Casimir inequalities for a spin-½ Heisenberg strip with three sites, one triangle and three squares per cell

Each cell n ∈ ℤ has spins aₙ, bₙ and cₙ of length ½ (ħ = 1), and

H = Σₙ [4 (aₙ·bₙ + bₙ·cₙ + cₙ·aₙ₊₁ + cₙ·aₙ₊₂) + 3 (aₙ·cₙ + aₙ·bₙ₊₁)].

Bound the ground-state energy per cell, e, in exact rationals by adding angular momenta.

Bounds and percentage ranges are rounded outwards (lower ends down, upper ends up), but a fraction's decimal after ≈ is rounded to the nearest. The gap and percentages come from the printed bounds.

Averaged over n, let x = ⟨aₙ·bₙ⟩, y = ⟨aₙ·cₙ⟩, z = ⟨aₙ·bₙ₊₁⟩, u = ⟨bₙ·cₙ⟩, v = ⟨cₙ·aₙ₊₁⟩ and w = ⟨cₙ·aₙ₊₂⟩, so that e = 4x + 3y + 3z + 4u + 4v + 4w. A block here is two groups of spins, with one coupling inside each and one between them. The pairs in a group of total length A add up to [A(A + 1) − Σs(s + 1)]/2, and groups of lengths A ≥ B have a scalar product in [−B(A + 1), AB]. A block's lowest level is a linear inequality on the means, and a linear program combines these.

Single bonds give x ≥ −3/4, y ≥ −3/4, z ≥ −3/4, u ≥ −3/4, v ≥ −3/4 and w ≥ −3/4, so e ≥ −3 − 9/4 − 9/4 − 3 − 3 − 3 = −33/2 = −16.5.

Blocks of three spins:
- (a₁ + b₁ + c₁)² ≥ 3/4 (spin ½ or more) puts its three pairs' sum at or above (3/4 − 3×3/4)/2, so x + y + u ≥ −3/4 (the last optimum had −9/4).
- a₃·(c₁ + b₃) ≥ −½×(1 + 1), so x + w ≥ −1 (was −3/2).
- a₂·(c₁ + b₃) ≥ −½×(1 + 1), so z + v ≥ −1 (was −3/2).
- a₃·(c₁ + b₄) ≥ −½×(1 + 1), so z + w ≥ −1 (was −3/2).
- c₁·(b₁ + a₃) ≥ −½×(1 + 1), so u + w ≥ −1 (was −3/2).
- c₁·(a₂ + a₃) ≥ −½×(1 + 1), so v + w ≥ −1 (was −3/2).
Then e = 3(x + y + u) + (x + w) + (5/2)(z + v) + (1/2)(z + w) + (u + w) + (3/2)(v + w) ≥ −9/4 − 1 − 5/2 − 1/2 − 1 − 3/2 = −35/4 = −8.75. An optimal point is x = −1/2, y = 1/4, z = −1/2, u = −1/2, v = −1/2, w = −1/2.

Blocks of four spins:
- a₂·(c₁ + b₂ + b₃) ≥ −½×(3/2 + 1), so x + z + v ≥ −5/4 (was −3/2).
- a₃·(c₁ + b₃ + b₄) ≥ −½×(3/2 + 1), so x + z + w ≥ −5/4 (was −3/2).
- a₃·(c₁ + c₂ + b₃) ≥ −½×(3/2 + 1), so x + v + w ≥ −5/4 (was −3/2).
- a₃·(c₁ + c₂ + b₄) ≥ −½×(3/2 + 1), so z + v + w ≥ −5/4 (was −3/2).
- c₁·(b₁ + a₂ + a₃) ≥ −½×(3/2 + 1), so u + v + w ≥ −5/4 (was −3/2).
Then e = 3(x + y + u) + (1/3)(x + z + v) + (1/3)(x + z + w) + (1/3)(x + v + w) + (7/3)(z + v + w) + (u + v + w) ≥ −9/4 − 5/12 − 5/12 − 5/12 − 35/12 − 5/4 = −23/3 ≈ −7.6667. An optimal point is x = −5/12, y = 1/12, z = −5/12, u = −5/12, v = −5/12, w = −5/12.

Blocks of five spins:
- a₃·(c₁ + c₂ + b₃ + b₄) ≥ −½×(2 + 1), so x + z + v + w ≥ −3/2 (was −5/3).
Then e = 3(x + y + u) + (x + z + v + w) + 2(z + v + w) + (u + v + w) ≥ −9/4 − 3/2 − 5/2 − 5/4 = −15/2 = −7.5. An optimal point is x = −1/4, y = 0, z = −1/2, u = −1/2, v = −1/4, w = −1/2. Such blocks of six gain nothing in x, y, z, u, v and w alone.

Bring in the uncoupled p = ⟨bₙ·aₙ₊₁⟩, q = ⟨aₙ·aₙ₊₁⟩ and r = ⟨bₙ·aₙ₊₂⟩, which must cancel in the end:
- With a₁ + b₁ of length 0 or 1, −2 a₂·(a₁ + b₁) + a₁·b₁ is at least 0 − 3/4 = −3/4 or −1 + 1/4 = −3/4, so x − 2p − 2q ≥ −3/4.
- With b₁ + a₂ + a₃ of length ½ or 3/2, 3 c₁·(b₁ + a₂ + a₃) + b₁·a₂ + b₁·a₃ + a₂·a₃ is at least −9/4 − 3/4 = −3 or −15/4 + 3/4 = −3, so 3u + 3v + 3w + p + q + r ≥ −3.
- b₁·a₃ ≤ ½×½, so r ≤ 1/4.
Then e = 3(x + y + u) + (5/6)(x + z + v + w) + (1/6)(x − 2p − 2q) + (13/6)(z + v + w) + (1/3)(3u + 3v + 3w + p + q + r) − (1/3)r ≥ −9/4 − 5/4 − 1/8 − 65/24 − 1 − 1/12 = −89/12 ≈ −7.4167. An optimal point is x = −1/4, y = −1/12, z = −1/2, u = −5/12, v = −1/2, w = −1/4, p = 1/6, q = 1/12, r = 1/4.

All two-group blocks of up to six among nine consecutive spins (ordered a₁, b₁, c₁, a₂, …), with 24 unknowns, give e ≥ −6.9270 from 17 inequalities, a separate certificate that is not printed. The uncoupled p, q and r were picked with hindsight, by trying subsets of the means in this program's certificate.

From above, take products of blocks in which two groups at full length are coupled to their least total spin. The projection theorem gives the moments, and a bond between blocks has their product. Periods of 1, 2 and 3 cells were searched.
- Single spins, repeated every cell: point a₁ up and b₁, c₁ down. Then x = −1/4, y = −1/4, z = −1/4, u = 1/4, v = −1/4 and w = −1/4, so e ≤ −7/2 = −3.5.
- Pairs, repeated every two cells: couple a₁ with b₁ to a singlet, so that ⟨a₁·b₁⟩ = −3/4; likewise c₁ with a₂; likewise b₂ with c₂. Then x = (−3/4 + 0)/2 = −3/8, y = 0, z = 0, u = (0 − 3/4)/2 = −3/8, v = (−3/4 + 0)/2 = −3/8 and w = 0, so e ≤ −9/2 = −4.5.
- Up to four spins, repeated every two cells: couple c₁ + b₃ (spin 1) with a₂ + a₃ (spin 1) to a singlet, so that, for example, ⟨c₁·a₂⟩ = −1/2; couple b₂ with c₂ to a singlet, so that ⟨b₂·c₂⟩ = −3/4. Then x = (−1/2 + 0)/2 = −1/4, y = 0, z = (0 − 1/2)/2 = −1/4, u = (0 − 3/4)/2 = −3/8, v = (−1/2 + 0)/2 = −1/4 and w = (−1/2 + 0)/2 = −1/4, so e ≤ −21/4 = −5.25.

Numerically, locally translation-invariant density matrices on 11 spins certify e ≥ −6.230 (0.9 s for the best cluster tried), and a matrix-product state of bond dimension 32 certifies e ≤ −5.992 (2 s). The gap between the rational bounds −6.9270 (from all two-group blocks) and −21/4 is 1.68, about 28% of |e| ≈ 5.992. By the numerical bounds, the rational lower bound's own error is 41 to 56% of that gap.

The matrix-product state has x = −0.229, y = −0.038, z = −0.334, u = −0.333, v = −0.312, w = −0.345, p = 0.060, q = 0.137 and r = 0.149 (uncertified). Its excess over −89/12 is the sum of each inequality's slack times its multiplier:

inequality | slack | multiplier | product
x + y + u ≥ −3/4 | 0.150 | 3 | 0.450
x + z + v + w ≥ −3/2 | 0.280 | 5/6 | 0.233
x − 2p − 2q ≥ −3/4 | 0.127 | 1/6 | 0.021
z + v + w ≥ −5/4 | 0.259 | 13/6 | 0.561
3u + 3v + 3w + p + q + r ≥ −3 | 0.376 | 1/3 | 0.125
r ≤ 1/4 | 0.101 | 1/3 | 0.034

These products, from the rounded means, add up to 1.424.

With coupling J on the x, u, v and w bonds, e = Jx + 3y + 3z + Ju + Jv + Jw. Keep to coupled pairs. Other blocks then matter too:
- a₁·(c₁ + b₂) ≥ −½×(1 + 1), so y + z ≥ −1.
- b₁·(a₁ + c₁) ≥ −½×(1 + 1), so x + u ≥ −1.

J | optimal x, y, z, u, v, w | e ≥
0 to 3 | −1/4, −1/4, −3/4, −1/4, −1/4, −1/4 | −3 − J
3 to 6 | −1/4, 0, −1/2, −1/2, −1/2, −1/4 | −3/2 − (3/2)J
6 to 12 | −1/2, 1/4, −1/4, −1/2, −1/2, −1/4 | −(7/4)J